Casimir bounds for spins 1/2 and 5/2 on an elongated hexagonal bipyramid

Sites 1…12 have spin s = 1/2; sites 13, 14 have spin s = 5/2. H = Σ J Sᵢ·Sⱼ over 30 bonds:
J = 1 on the path 1–2–…–6, the path 7–8–…–12, 1–6, 1–13, 2–13, 3–13, 4–13, 5–13, 6–13, 7–12, 7–14, 8–14, 9–14, 10–14, 11–14, 12–14
J = −1 on 1–7, 2–8, 3–9, 4–10, 5–11, 6–12
Bound E₀, the lowest of its 147,456 energies, by splitting H into solvable pieces.

Bounds are rounded outwards (lower ones down, upper ones up). Gaps, the slack and its shares come from the printed numbers.

If H is a sum of pieces, E₀ is at least the sum of their lowest eigenvalues. S(A) sums the spins on the sites A, so S(A)² = Σ s(s+1) + 2Σ Sᵢ·Sⱼ. Two such spins of sizes a and b, coupled to c (written a ⊗ b → c), have S(A)·S(B) = [c(c+1) − a(a+1) − b(b+1)]/2. Images are under the 24 symmetries generated by (2 6)(3 5)(8 12)(9 11), (1 2 3 4 5 6)(7 8 9 10 11 12) and (1 7)(2 8)(3 9)(4 10)(5 11)(6 12)(13 14).

Minimizing each bond, E₀ ≥ −12×(1/2)×(1/2 + 1) − 6×(1/2)×(1/2) − 12×(1/2)×(5/2 + 1) = −31.5. That would need S₁·S(2,6,13) = −2×0.75 − 1.75 = −3.25, below its minimum −2.25.

A star is a site with some of its neighbours. A linear program shares the couplings among stars:
  0.5 S₁₃·S(1…6) ≥ −0.5×(5/2)×(3 + 1) = −5; likewise S₁₄·S(7…12)
  0.5 S₁·S(2,6,13) ≥ −0.5×(1/2)×(7/2 + 1) = −1.125 [12 images]
  −S₁·S₇ ≥ −(1/2)×(1/2) = −0.25; likewise S₂·S₈, S₃·S₉, S₄·S₁₀, S₅·S₁₁ and S₆·S₁₂
Pairs in several pieces get their full J: 2×0.5 = 1 on 1–2, 1–13 (and pairs equivalent by symmetry). So E₀ ≥ −2×5 − 12×1.125 − 6×0.25 = −25. No weights do better: ⟨Sᵢ·Sⱼ⟩ = −7/24 on 1–2; 0.25 on 1–7; −5/3 on 1–13 (and images) obeys all such inequalities at this energy. But it makes S(1,2,13)² = 10.25 + 2×(−7/24 − 2×5/3) = 3, below its minimum 3.75.

Adding triangles:
  (1/3) S₁·S(2,6,13) ≥ −(1/3)×(1/2)×(7/2 + 1) = −3/4 [12 images]
  (1/6) S(1,2,13)² ≥ (1/6)×(3/2)×(5/2) = 5/8 [12 images]
  −S₁·S₇ ≥ −(1/2)×(1/2) = −1/4; likewise S₂·S₈, S₃·S₉, S₄·S₁₀, S₅·S₁₁ and S₆·S₁₂
Pairs in several pieces get their full J: 3×1/3 = 1 on 1–2, 1–13 (and pairs equivalent by symmetry). Subtract the squares' s(s+1) terms, 4×(3/4) + 2×(35/4) = 41/2. So E₀ ≥ −12×3/4 + 12×5/8 − 6×1/4 − 41/2 = −47/2. Bicliques such as S(1,3)·S(2,13) gain nothing.

S(A)², S(B)² and S(A)·S(B) commute, so mixed pieces are solvable too, bonded or not:
  0.5 S(1…6,13)² ≥ 0.5×(1/2)×(3/2) = 0.375; likewise S(7…12,14)²
  −S₁·S₃ ≥ −(1/2)×(1/2) = −0.25 [12 images]
  −S₁·S₄ ≥ −(1/2)×(1/2) = −0.25; likewise S₂·S₅, S₃·S₆, S₇·S₁₀, S₈·S₁₁ and S₉·S₁₂
  −S₁·S₇ ≥ −(1/2)×(1/2) = −0.25; likewise S₂·S₈, S₃·S₉, S₄·S₁₀, S₅·S₁₁ and S₆·S₁₂
Pairs in several pieces get their full J: 1 − 1 = 0 on 1–3, 1–4 (and pairs equivalent by symmetry). Subtract the squares' s(s+1) terms, 6×0.75 + 1×8.75 = 13.25. So E₀ ≥ 2×0.375 − 12×0.25 − 6×0.25 − 6×0.25 − 13.25 = −18.5.

Any state's mean energy bounds E₀ from above. A collinear state with 13, 14 down frustrates 1–2, 1–6, 2–3, 3–4, 4–5, 5–6, 7–8, 7–12, 8–9, 9–10, 10–11, 11–12 and gives −12×1.25 − 6×0.25 + 12×0.25 = −13.5. In a coupled state Sᵢ acts as gᵢS(A) (projection theorem), with g = 1 at first. Joining A to B adds the energy K times the product S(A)·S(B), where K = Σ J gᵢgⱼ over the bonds between them:
  Align S(1…6) to 3: g = 1/6, inner bonds 6×1×0.25 = 1.5.
  Align S(7…12) to 3: g = 1/6, inner bonds 6×1×0.25 = 1.5.
  S(7…12) with S₁₄, 3 ⊗ 5/2 → 1/2: product (0.75 − 12 − 8.75)/2 = −10, K = 6×1×(1/6) = 1, energy −10; g scales by (12 − 10)/0.75 = 8/3 and −5/3.
  S(1…6) with S(7…12,14), 3 ⊗ 1/2 → 7/2: product (15.75 − 12 − 0.75)/2 = 1.5, K = −6×1×(1/6)×(4/9) = −4/9, energy −2/3; g scales by (12 + 1.5)/15.75 = 6/7 and 1/7.
  S(1…12,14) with S₁₃, 7/2 ⊗ 5/2 → 1: product (2 − 15.75 − 8.75)/2 = −11.25, K = 6×1×(1/7) = 6/7, energy −135/14.
So E₀ ≤ 2×1.5 − 10 − 2/3 − 135/14 = −727/42, with S = 1.

method | certified E₀ | relative gap to −17.760
30 bonds | ≥ −31.500 | 77%
+ 246 stars | ≥ −25.000 | 41%
+ 12 triangles | ≥ −23.500 | 32%
+ 18 bicliques | ≥ −23.500 | 32%
26 pieces as above | ≥ −18.500 | 4.2%
SDP, ⟨O†O⟩ ≥ 0 for O linear in the spins (10 moments, <0.1 s) | ≥ −26.626 | 50%
SDP, O quadratic (193 moments, 0.6 s) | ≥ −17.830 | 0.39%
collinear | ≤ −13.500 | 24%
coupled | ≤ −17.309 | 2.5%
matrix-product state (80 multiplets kept, S = 1, 1 s) | ≤ −17.760 | 0

Uncertified ⟨Sᵢ·Sⱼ⟩, averaged over images, in the matrix-product state (coupled state in brackets): 0.25 (0.25) on 1–2, 0.17 (0.11) on 1–7, −1.64 (−1.64) on 1–13. The last split's slack, −17.76 + 18.5 = 0.74, divides among its pieces by how far their means in that state (from unrounded correlations) exceed their minima:
piece | mean | minimum | share with images
−S₁·S₇ | −0.1724 | −0.25 | 63%
0.5 S(1…6,13)² | 0.509 | 0.375 | 36%
−S₁·S₃ | −0.2496 | −0.25 | 1%
−S₁·S₄ | −0.2496 | −0.25 | <0.5%